Two electrons in a triple well, in one dimension

Two electrons (ħ = m = 1) move in the continuum on the whole line, in the potential v(x) = −3/cosh²((x + 3)/0.75) − 3/cosh²(x/0.75) − 3/cosh²((x − 3)/0.75). They have the softened Coulomb repulsion w(r) = 0.5/√(r² + 1). E is the lowest singlet, and E′ the lowest triplet.

Bounds, including those on v and orbital energies, are rounded outwards (lower ones down, upper ones up). Gaps come from the printed numbers.

Cutting the line at ±8 with Neumann conditions can only lower E, and v ≥ −0.001 outside. With one or two electrons out there, their repulsion dropped and the rest bounded as below, the energy is at least −1.822 − 0.001 = −1.823 or −2 × 0.001 = −0.002. So a lower bound for |x| < 8 holds on the whole line, up to −1.823.

Inside the cuts, orbitals 1 to 3 have energies of at least −1.822, −1.766, −1.714. Dropping w gives E ≥ −2 × 1.822 = −3.644.

A preliminary trial state gives E ≤ −3.47. Bazley's inequality w ≥ P[P(w + c)⁻¹P]⁻¹P − c holds for any projection P and shift c > 0. If P keeps the orbital products with energy under the cutoff −3.47 + c, all others stay at or above −3.47, and a finite matrix gives the bound. For the orbitals (1,1) alone, ⟨w⟩ ≈ 0.265 would become 1/0.5702 − 1.5 ≈ 0.254 at c = 1.5. The cutoff −1.97 keeps nine singlets and gives −3.478. The final trial state's main configurations in the first eight orbitals have these uncertified weights.
orbitals | energy | in that matrix's lowest state | in the final trial state
(1,1) | −2 × 1.822 = −3.644 | 0.5190 | 0.5183
(2,2) | −2 × 1.766 = −3.532 | 0.2954 | 0.2957
(1,3) | −1.822 − 1.714 = −3.536 | 0.1847 | 0.1850
(3,3) | −2 × 1.714 = −3.428 | 0.0009 | 0.0009
all others | – | under 0.0005 | 0.0001

Rayleigh–Ritz with walls at ±8 gives upper bounds, and gaps are relative to w's effect, 0.166.
c | cutoff | Neumann states | lower | upper | gap | time
1.5 | −1.97 | 9 | −3.47769 | −3.47747 | 0.13% | 20 ms
3 | −0.47 | 31 | −3.477644 | −3.477627 | 0.010% | 30 ms
5 | 1.53 | 76 | −3.4776403 | −3.4776375 | 0.0017% | 30 ms
So −3.4776403 ≤ E ≤ −3.4776375. Removing one electron leaves one electron in [−1.82200, −1.82199], costing 1.6556375 to 1.6556503.

The same method encloses the other state.
state | bound without w (inside the cuts) | main orbitals and weight | lower | upper | minus E
lowest triplet | −3.588 | (1,2), 89% | −3.4729585 | −3.4729572 | [0.0046790, 0.0046831]

Other repulsions give:
w | E | E′ − E
0.05/√(r² + 1) | [−3.61884, −3.61883] | [0.04431, 0.04433]
0.125/√(r² + 1) | [−3.58605, −3.58604] | [0.03008, 0.03010]
0.25/√(r² + 1) | [−3.54224, −3.54223] | [0.01561, 0.01563]
0.75/√(r² + 1) | [−3.42560, −3.42559] | [0.00169, 0.00172]